Free energy of a sixteen-vertex model on the square lattice

Each edge of the infinite square lattice is empty (0) or carries a bond (1). A vertex has Boltzmann weight 2 with one bond, two bonds in line or two bonds at a right angle; 1 with four bonds; and is otherwise forbidden. Bound κ = lim Z^(1/N), where Z sums these weights on a rectangle of N vertices, with the outgoing edges free. The free energy per vertex is −kT ln κ.

Bounds are rounded outwards (lower ones down, upper ones up), and the gaps between them come from the printed numbers.

Let λₙ and μₙ be the growth factors of Z per row on an open strip and on a cylinder, with rows of n vertices. Building Z column by column instead uses a matrix S that is symmetric, because the weights are mirror symmetric. Rayleigh's principle for S, with half of a strip as trial vector, gives κ^(n−m) ≥ λₙ/λₘ for even m < n, and tr Sⁿ gives κⁿ ≤ μₙ for even n (Calkin–Wilf).

Each growth factor is the top eigenvalue of a transfer matrix T, in which a row stands for the n edges that lead to the next. Rows equivalent under spatial symmetry form one class. Entry (i, j) sums the weights of all rows of class j that can follow one of class i. Rows that are forbidden, or that nothing can follow, are left out.

With no vertices a row is one free edge, so λ₀ = 2.
Strip of 1, on 0, 1: T = [6 6; 6 3], so λ₁ = (9 + 3√17)/2 ≈ 10.685.
Strip of 2, on 00, 01, 11: T = [20 32 20; 16 28 10; 20 20 5] has the characteristic factor x³ − 53x² − 312x + 2160, so λ₂ ≈ 57.755.
Cylinder of 2, joined both ways round, on 00, 01, 11: T = [12 16 12; 8 14 4; 12 8 5] has the characteristic factor x³ − 31x² − 6x + 664, so μ₂ ≈ 30.482.
Strip of 3, on 000, 001, 010, 011, 101, 111: T = [64 112 40 112 40 64; 56 68 56 92 20 32; 40 112 24 48 64 36; 56 92 24 48 32 18; 40 40 64 64 10 16; 64 64 36 36 16 9] maps (44, 34, 33, 29, 25, 25) to (13792, 10592, 10252, 9026, 7738, 7849), so 7738/25 ≤ λ₃ ≤ 7849/25. Numerically, λ₃ ≈ 311.85.
Cylinder of 3, on 000, 001, 011, 111: T = [32 72 72 32; 24 64 56 20; 24 56 42 8; 32 60 24 9] maps (14, 11, 9, 9) to (2176, 1724, 1402, 1405), so 2176/14 ≤ μ₃ ≤ 1724/11. Numerically, μ₃ ≈ 156.12.
Strip of 4, on 0000, 0001, 0010, 0011, 0101, 0110, 0111, 1001, 1011, 1111: T = [208 352 288 384 192 160 352 160 288 208; 176 248 288 240 192 176 296 80 144 104; 144 288 240 264 240 64 184 144 264 112; 192 240 264 252 144 104 164 72 132 56; 96 192 240 144 240 80 152 72 132 56; 160 352 128 208 160 32 80 208 224 68; 176 296 184 164 152 40 88 104 112 34; 160 160 288 144 144 208 208 40 72 52; 144 144 264 132 132 112 112 36 66 28; 208 208 224 112 112 68 68 52 56 17] maps (50, 38, 37, 33, 27, 32, 28, 30, 24, 24) to (83968, 64256, 62760, 55284, 45696, 53808, 46740, 50032, 40416, 40704), so 50032/30 ≤ λ₄ ≤ 62760/37. Numerically, λ₄ ≈ 1684.2.
Cylinder of 4, on 0000, 0001, 0011, 0101, 0111, 1111: T = [112 320 384 64 320 112; 80 264 240 104 224 56; 96 240 232 64 152 36; 32 208 128 132 144 32; 80 224 152 72 106 16; 112 224 144 64 64 17] maps (46, 34, 30, 23, 24, 24) to (39392, 28968, 25520, 19644, 20440, 20504), so 25520/30 ≤ μ₄ ≤ 39392/46. Numerically, μ₄ ≈ 852.51.

Each eigenvalue lies between a Rayleigh quotient and the largest ratio (Tv)ᵢ/vᵢ of a positive vector (Collatz–Wielandt), and what follows uses those enclosures unrounded, or the exact values. The table skips some odd n, takes the best m, and gives the least gap so far in ln κ over the estimated entropy, Δ ≈ 1.01 per vertex.
n | m | κ ≥ | κ ≤ | gap/Δ | time
1 | 0 | 5.3423 | – | – | <0.01 s
2 | 0 | 5.3737 | 5.5211 | 2.7% | <0.01 s
3 | 2 | 5.3994 | – | 2.2% | <0.01 s
4 | 2 | 5.4000 | 5.4035 | 0.064% | <0.01 s
5 | 4 | 5.4005 | – | 0.055% | <0.01 s
6 | 4 | 5.40052 | 5.40065 | 0.0024% | <0.01 s
8 | 6 | 5.4005298 | 5.4005358 | 0.00011% | <0.01 s
10 | 8 | 5.40052996 | 5.40053029 | 6.1×10⁻⁶% | 0.01 s
12 | 10 | 5.400529964 | 5.400529984 | 3.7×10⁻⁷% | 0.05 s

Parity matters here: λ₂/λ₁ = 5.4054 exceeds κ and μ₃^(1/3) = 5.385 is below κ. The trial vector may also weight the states 0, 1 along each side of the strip: (5, 4) lifts √(λ₂/λ₀) from 5.3737 to 5.3955, and (6, 5) lifts √(λ₄/λ₂) from 5.400063 to 5.400482.

Altogether 1.6864970902 ≤ ln κ ≤ 1.6864970940. With all weights raised to the powers 1 ∓ 0.0002, μ₁₂ gives κ ≤ 5.399803015 and κ ≤ 5.401257055. As ln κ is convex in that power, chords to κ ≥ 5.400529964 bound its slope, the mean log weight per vertex: 0.673080 ≤ ⟨ln w⟩ ≤ 0.673122. So the entropy has 1.013375 ≤ ln κ − ⟨ln w⟩ ≤ 1.013418.